Building Bazley's bound for ¹Σ⁺, ³Σ⁺, ³Π and ¹Π in BeHe⁴⁺ at R = 0.3 bohr

Two electrons move in the continuum around fixed nuclei: Be and He are a distance R apart, where R = 0.3. In atomic units Ĥ = h₁ + h₂ + 1/r₁₂, with h = −∇²/2 − 4/r_Be − 2/r_He. Energies omit the nuclear repulsion, 8/0.3 ≈ 26.667. The point group is C∞v, of whose rotations about the z axis only multiples of 45° are used to sort the states. In each of the sectors ¹Σ⁺ (totally symmetric), ³Σ⁺, ³Π (transforming like x) and ¹Π, the levels are E₀ ≤ E₁ ≤ …, with each multiplet counted once. Which configurations carry the lower bound on E₀?

Bounds are rounded outwards (lower ones down, upper ones up). Gaps and percentages come from the printed numbers.

The states of h below −0.94 are counted by the eigenvalues above 1 of its Birman–Schwinger kernel. Expanding that in 1300 Sturmians, with a bound on the rest, shows that eigenvalue number 31 is at most 0.893, so there are only 30: 10×σ + 6×π + 3×δ + φ. Gaussian orbitals |i⟩ approximate those, and 5×σ + 3×π + δ more, marked °, allow for correlation. Bounds on their residuals prove h ≥ Σ eᵢ|i⟩⟨i| − 0.94(1 − P), where P projects on all 43. These are the main ones used below, with their radius about the centre of charge, their mean inverse distance from each kind of centre (which shows where they sit) and their e:

orbital | √⟨r²⟩ | ⟨1/r_Be⟩ | ⟨1/r_He⟩ | e
1σ | 0.363 | 4.42 | 3.40 | −14.030
2σ | 0.838 | 1.71 | 1.85 | −4.906
1π | 0.953 | 1.41 | 1.36 | −4.326
3σ | 1.22 | 1.27 | 1.13 | −3.952
4σ | 2.1 | 0.72 | 0.76 | −2.111
5σ | 1.9 | 0.68 | 0.68 | −2.020
2π | 1.9 | 0.67 | 0.67 | −2.009
3π | 2.3 | 0.64 | 0.63 | −1.949
6σ | 2.6 | 0.60 | 0.55 | −1.833
7σ | 3.9 | 0.40 | 0.41 | −1.171
6π | 4.2 | 0.36 | 0.36 | −1.104
10σ | 4.5 | 0.34 | 0.32 | −1.054
11σ° | 2.3 | 1.00 | 1.14 | −0.317
7π° | 2.4 | 0.95 | 0.91 | −0.274
12σ° | 2.3 | 1.14 | 1.03 | −0.112
4δ° | 1.4 | 1.58 | 1.51 | 0.399
8π° | 1.3 | 1.68 | 1.76 | 0.449
9π° | 0.64 | 3.43 | 2.70 | 7.493
14σ° | 0.62 | 3.35 | 4.82 | 8.015
15σ° | 0.54 | 7.67 | 3.08 | 10.904

Without repulsion a configuration has its bare energy, the sum of its e. A state with an electron outside P is only known to lie above −14.030 − 0.94 = −14.970, a ceiling on every bound from these orbitals. Bazley's projection restores part of the repulsion: by Cauchy–Schwarz, 1/r₁₂ is at least the operator that is (Q r₁₂ Q)⁻¹ on a set Q of configurations and 0 elsewhere, so that replacement lowers every level. A bound is set either by an eigenvalue of the matrix inside Q or by something left outside. Q starts from the lowest configuration. Each later step adds the lowest one outside if that holds the bound down, and otherwise the one that gains most at that step. The first few give a certificate: with their bare energies D on a diagonal and a rounded matrix M ≥ Q r₁₂ Q, completing squares in D + M⁻¹ − x leaves as many negative ones as there are eigenvalues below x. That is done with the exact M⁻¹ and shown rounded, without terms under 0.0005, and rounding M and x can leave it a little below the table's row for the same configurations. The conclusions use each table's last row, and not these short certificates.

¹Σ⁺ has 15·16/2 (σ⊗σ) + 9·10/2 (π⊗π) + 4·5/2 (δ⊗δ) + 1·2/2 (φ⊗φ) = 176 configurations. From above, 256 correlated Gaussians give −25.2761, which leaves 2.7839 to recover from bare (1σ)².

added to Q | its bare energy | bound set by | E₀ ≥ | recovered
(1σ)² | −14.030 − 14.030 = −28.060 | Q's matrix | −25.893 | 77.8%
1σ 3σ | −14.030 − 3.952 = −17.982 | Q's matrix | −25.831 | 80.1%
1σ 15σ° | −14.030 + 10.904 = −3.126 | Q's matrix | −25.784 | 81.8%
1σ 12σ° | −14.030 − 0.112 = −14.142 | Q's matrix | −25.753 | 82.9%
1σ 6σ | −14.030 − 1.833 = −15.863 | Q's matrix | −25.719 | 84.1%
1σ 10σ | −14.030 − 1.054 = −15.084 | Q's matrix | −25.683 | 85.4%
1σ 14σ° | −14.030 + 8.015 = −6.015 | Q's matrix | −25.659 | 86.2%
all 176 |  | Q's matrix | −25.433 | 94.4%

For the first three, with x = −25.789:

rows of M | rows of M⁻¹, to four decimals | diagonal of D + M⁻¹ − x
0.462  −0.128  −0.064 | 2.2849  0.2698  0.3293 | 0.0139
−0.128  1.172  −0.072 | 0.2698  0.8927  0.1621 | 8.6997
−0.064  −0.072  0.503 | 0.3293  0.1621  2.0532 | 24.7162

The quadratic form is about 24.716(v₃ + 0.013v₁ + 0.007v₂)² + 8.699(v₂ + 0.031v₁)² + 0.0012v₁². Outside Q nothing is below 1σ 2σ at −18.936, so E₀ ≥ −25.789, against the table's −25.784.

³Σ⁺ has 15·14/2 (σ⊗σ) + 9·8/2 (π⊗π) + 4·3/2 (δ⊗δ) = 147 configurations. From above, 256 correlated Gaussians give −17.6378, which leaves 1.2982 to recover from bare 1σ 2σ.

added to Q | its bare energy | bound set by | E₀ ≥ | recovered
1σ 2σ | −14.030 − 4.906 = −18.936 | 1σ 3σ | −17.982 | 73.5%
1σ 3σ | −14.030 − 3.952 = −17.982 | Q's matrix | −17.808 | 86.9%
1σ 4σ | −14.030 − 2.111 = −16.141 | Q's matrix | −17.780 | 89.0%
1σ 11σ° | −14.030 − 0.317 = −14.347 | Q's matrix | −17.765 | 90.2%
1σ 7σ | −14.030 − 1.171 = −15.201 | Q's matrix | −17.747 | 91.6%
2σ 3σ | −4.906 − 3.952 = −8.858 | Q's matrix | −17.734 | 92.6%
1σ 14σ° | −14.030 + 8.015 = −6.015 | Q's matrix | −17.726 | 93.2%
all 147 |  | Q's matrix | −17.653 | 98.8%

For the first three, with x = −17.782:

rows of M | rows of M⁻¹, to four decimals | diagonal of D + M⁻¹ − x
0.887  −0.024  −0.238 | 1.1649  0.0212  0.1375 | 0.0109
−0.024  1.193  0.019 | 0.0212  0.8387  −0.0054 | 0.6387
−0.238  0.019  2.014 | 0.1375  −0.0054  0.5128 | 2.1538

The quadratic form is about 2.154(v₃ + 0.064v₁ − 0.003v₂)² + 0.639(v₂ + 0.034v₁)² + 0.0014v₁². Outside Q nothing is below 1σ 5σ at −16.050, so E₀ ≥ −17.782, against the table's −17.780.

³Π has 15·9 (σ⊗π) + 9·4 (π⊗δ) + 4·1 (δ⊗φ) = 175 configurations. From above, 256 correlated Gaussians give −17.1770, which leaves 1.1790 to recover from bare 1σ 1π.

added to Q | its bare energy | bound set by | E₀ ≥ | recovered
1σ 1π | −14.030 − 4.326 = −18.356 | Q's matrix | −17.326 | 87.4%
1σ 3π | −14.030 − 1.949 = −15.979 | Q's matrix | −17.297 | 89.8%
1σ 7π° | −14.030 − 0.274 = −14.304 | Q's matrix | −17.282 | 91.1%
1σ 6π | −14.030 − 1.104 = −15.134 | Q's matrix | −17.263 | 92.7%
1σ 9π° | −14.030 + 7.493 = −6.537 | Q's matrix | −17.253 | 93.6%
1π 3σ | −4.326 − 3.952 = −8.278 | Q's matrix | −17.243 | 94.4%
3σ 9π° | −3.952 + 7.493 = 3.541 | Q's matrix | −17.241 | 94.6%
all 175 |  | Q's matrix | −17.190 | 98.9%

For the first three, with x = −17.284:

rows of M | rows of M⁻¹, to four decimals | diagonal of D + M⁻¹ − x
0.971  −0.275  −0.139 | 1.0897  0.1563  0.1090 | 0.0177
−0.275  2.176  −0.371 | 0.1563  0.4976  0.1074 | 1.8026
−0.139  −0.371  1.922 | 0.1090  0.1074  0.5489 | 3.5289

The quadratic form is about 3.529(v₃ + 0.031v₁ + 0.030v₂)² + 1.799(v₂ + 0.085v₁)² + 0.0014v₁². Outside Q nothing is below 1σ 2π at −16.039, so E₀ ≥ −17.284, against the table's −17.282.

¹Π has 15·9 (σ⊗π) + 9·4 (π⊗δ) + 4·1 (δ⊗φ) = 175 configurations. From above, 256 correlated Gaussians give −17.0167, which leaves 1.3393 to recover from bare 1σ 1π.

added to Q | its bare energy | bound set by | E₀ ≥ | recovered
1σ 1π | −14.030 − 4.326 = −18.356 | Q's matrix | −17.242 | 83.2%
1σ 3π | −14.030 − 1.949 = −15.979 | Q's matrix | −17.202 | 86.2%
1σ 7π° | −14.030 − 0.274 = −14.304 | Q's matrix | −17.175 | 88.2%
1σ 9π° | −14.030 + 7.493 = −6.537 | Q's matrix | −17.140 | 90.8%
1σ 6π | −14.030 − 1.104 = −15.134 | Q's matrix | −17.101 | 93.7%
1π 4δ° | −4.326 + 0.399 = −3.927 | Q's matrix | −17.095 | 94.2%
2σ 8π° | −4.906 + 0.449 = −4.457 | Q's matrix | −17.091 | 94.5%
all 175 |  | Q's matrix | −17.053 | 97.3%

For the first three, with x = −17.176:

rows of M | rows of M⁻¹, to four decimals | diagonal of D + M⁻¹ − x
0.898  −0.305  −0.171 | 1.2086  0.1967  0.1480 | 0.0286
−0.305  2.163  −0.384 | 0.1967  0.5115  0.1206 | 1.7085
−0.171  −0.384  1.907 | 0.1480  0.1206  0.5619 | 3.4339

The quadratic form is about 3.434(v₃ + 0.043v₁ + 0.035v₂)² + 1.704(v₂ + 0.112v₁)² + 0.0007v₁². Outside Q nothing is below 1σ 2π at −16.039, so E₀ ≥ −17.176, against the table's −17.175.

Taking out of the full Q every configuration with an orbital of one symmetry lowers the bounds by:

orbitals | ¹Σ⁺ | ³Σ⁺ | ³Π | ¹Π
σ | 2.627 (to bare (1σ)²) | 1.283 (to bare 1σ 2σ) | 1.166 (to bare 1σ 1π) | 1.303 (to bare 1σ 1π)
π | 0.096 | 0.017 | 1.166 (to bare 1σ 1π) | 1.303 (to bare 1σ 1π)
δ | 0.002 | under 0.001 | 0.014 | 0.026
φ | under 0.001 | unused | under 0.001 | under 0.001

The full bounds took 28 s. In the vector that attains each (uncertified), the slack comes from the projected repulsion and from replacing h by e. Those two parts reach from the unrounded bound up to that vector's own true energy, and so need not add up to the gap to the Gaussians' upper bound. That gap is also given relative to the ionization energy (the ion's ground energy, from a separate trial function, less this level's upper bound: −14.027 + 25.276 = 11.249 for ¹Σ⁺, −14.027 + 17.637 = 3.610 for ³Σ⁺, −14.027 + 17.177 = 3.150 for ³Π, −14.027 + 17.016 = 2.989 for ¹Π).

sector | leading weights | true − projected repulsion | ⟨h₁ + h₂⟩ − bare | gap
¹Σ⁺ | (1σ)² 0.994, 1σ 3σ 0.0030, 1σ 12σ° 0.00062 | 2.7052 − 2.5455 = 0.1597 | 0.0081 | 0.1569 (1.4%)
³Σ⁺ | 1σ 2σ 0.982, 1σ 4σ 0.011, 1σ 3σ 0.0022 | 1.2370 − 1.2252 = 0.0118 | 0.0066 | 0.0152 (0.42%)
³Π | 1σ 1π 0.980, 1σ 3π 0.015, 1σ 7π° 0.0024 | 1.1169 − 1.1075 = 0.0094 | 0.0058 | 0.0130 (0.41%)
¹Π | 1σ 1π 0.961, 1σ 3π 0.029, 1σ 7π° 0.0049 | 1.2273 − 1.1913 = 0.0360 | 0.0062 | 0.0363 (1.2%)